Driven two-mode Jaynes–Cummings model with a Stark term and a Kerr term: which of two sectors lies lower

A doublet (σz = ±1, σ₊ = σ₋† = |↑⟩⟨↓|) couples to untruncated oscillators a and b. In units of a's quantum,
H = a†a + b†b + 0.1σz − 0.5σz a†a + 0.1a†²a² + 0.4(abσ₊ + a†b†σ₋) + 0.25(σ₊ + σ₋).
E₁ is the lowest energy among the states that H connects to |0,0,↓⟩ (no quanta in a, none in b), and E₂ the same for |1,0,↓⟩. Enclose E₂ − E₁.

Bounds are rounded outwards (lower ones down, upper ones up), and pivots are rounded down. Gaps come from the printed numbers.

First sector. abσ₊ annihilates |0,0,↓⟩, and σ₊ and a†b†σ₋ alternately generate |0,0,↓⟩, |0,0,↑⟩, |1,1,↓⟩, |1,1,↑⟩, |2,2,↓⟩, …. In this chain d(n) = ⟨n|H|n⟩ and β(n) = ⟨n−1|H|n⟩², counting sites from 0.
|j,j,↓⟩: d(2j) = j + j − 0.1 + 0.5j + 0.1j(j−1) = 0.1j² + 2.4j − 0.1, β(2j) = 0.16j².
|j,j,↑⟩: d(2j+1) = j + j + 0.1 − 0.5j + 0.1j(j−1) = 0.1j² + 1.4j + 0.1, β(2j+1) = 0.0625.
Thus d = −0.1, 0.1, 2.4, 1.6, 5.1, 3.3, 8, 5.2, … and β = 0, 0.0625, 0.16, 0.0625, 0.64, 0.0625, 1.44, 0.0625, ….

Second sector. abσ₊ annihilates |1,0,↓⟩, and σ₊ and a†b†σ₋ alternately generate |1,0,↓⟩, |1,0,↑⟩, |2,1,↓⟩, |2,1,↑⟩, |3,2,↓⟩, ….
|j+1,j,↓⟩: d(2j) = (j+1) + j − 0.1 + 0.5(j+1) + 0.1j(j+1) = 0.1j² + 2.6j + 1.4, β(2j) = 0.16j(j+1).
|j+1,j,↑⟩: d(2j+1) = (j+1) + j + 0.1 − 0.5(j+1) + 0.1j(j+1) = 0.1j² + 1.6j + 0.6, β(2j+1) = 0.0625.
Thus d = 1.4, 0.6, 4.1, 2.3, 7, 4.2, 10.1, 6.3, … and β = 0, 0.0625, 0.32, 0.0625, 0.96, 0.0625, 1.92, 0.0625, ….

In the first sector, ψ = (10, −8, 1) has Σψ² = 165 and Σdψ² = −10 + 6.4 + 2.4 = −1.2, and the links subtract 2(80√0.0625 + 8√0.16) ≥ 46.4, so ⟨H⟩ ≤ (−1.2 − 46.4)/165 ≤ −0.288. For any weight q > 0, a link can lower the energy by at most qψ(n)² + (β/q)ψ(n−1)², by a completed square. So H ≥ diag R, with R(n) = d(n) − q(n) − β(n+1)/q(n+1) and q(0) = 0. In the second sector, q(2j) = 1.25(j+1) and q(2j+1) = 1.25 give, for n ≥ 1,
R(2j) = 0.1j² + 2.6j + 1.4 − 1.25(j+1) − 0.05 = 0.1j² + 1.35j + 0.1,
R(2j+1) = 0.1j² + 1.6j + 0.6 − 1.25 − 0.128(j+1) = 0.1j² + 1.472j − 0.778.
Beyond site 3, R(n) ≥ R(5) = 2.566 ≥ x = 0.445, so there the pivots of H − x, eliminated inwards by p(n) = d(n) − x − β(n+1)/p(n+1), are at least q(n). From q(4) = 3.75, rounding down:
p(3): 1.855 − 0.96/3.75 → 1.599
p(2): 3.655 − 0.0625/1.599 → 3.615
p(1): 0.155 − 0.32/3.615 → 0.066
p(0): 0.955 − 0.0625/0.066 → 0.008
All are positive, so E₂ ≥ 0.445 > −0.288 ≥ E₁.

Conversely, for E₂, ψ = (5, −20, 3) has Σψ² = 434 and Σdψ² = 35 + 240 + 36.9 = 311.9, and the links subtract 2(100√0.0625 + 60√0.32) ≥ 117.88, so ⟨H⟩ ≤ (311.9 − 117.88)/434 ≤ 0.448. For E₁, q(2j) = 2.5j and q(2j+1) = 1.25 give
R(2j) = 0.1j² + 2.4j − 0.1 − 2.5j − 0.05 = 0.1j² − 0.1j − 0.15,
R(2j+1) = 0.1j² + 1.4j + 0.1 − 1.25 − 0.064(j+1) = 0.1j² + 1.336j − 1.214.
Beyond site 3, R(n) ≥ R(4) = 0.05 ≥ x = −0.291, and from q(4) = 5:
p(3): 1.891 − 0.64/5 → 1.763
p(2): 2.691 − 0.0625/1.763 → 2.655
p(1): 0.391 − 0.16/2.655 → 0.33
p(0): 0.191 − 0.0625/0.33 → 0.001
Hence 0.733 ≤ E₂ − E₁ ≤ 0.448 + 0.291 = 0.739.

With more digits, and the two gaps' sum relative to the splitting of about 0.736:
last site kept | E₁ | E₂ | both gaps/splitting | decided | time
1 | [−0.292, −0.269] | [0.40, 0.53] | 0.21 | yes | 6 ms
2 | [−0.28984, −0.28942] | [0.4457, 0.4469] | 0.0022 | yes | 6 ms
3 | [−0.289718, −0.289697] | [0.44596, 0.44609] | 2.1e-4 | yes | 6 ms
4 | [−0.28971637, −0.28971618] | [0.44602230, 0.44602285] | 1.0e-6 | yes | 6 ms
So 0.73573848 ≤ E₂ − E₁ ≤ 0.73573922 from the last row, against 0.7 without the coupling. The last row's upper states have ⟨a†a⟩ ≈ 0.00840, ⟨b†b⟩ ≈ 0.00840 and ⟨σz⟩ ≈ −0.275, against ⟨a†a⟩ ≈ 1.02, ⟨b†b⟩ ≈ 0.0229 and ⟨σz⟩ ≈ 0.830 (uncertified).

With the couplings scaled by λ:
λ | E₂ − E₁
0.25 | [0.707, 0.708]
0.5 | [0.721, 0.722]
0.75 | [0.732, 0.733]
1 | [0.735, 0.736]
1.25 | [0.732, 0.733]
1.5 | [0.723, 0.724]
2 | [0.691, 0.692]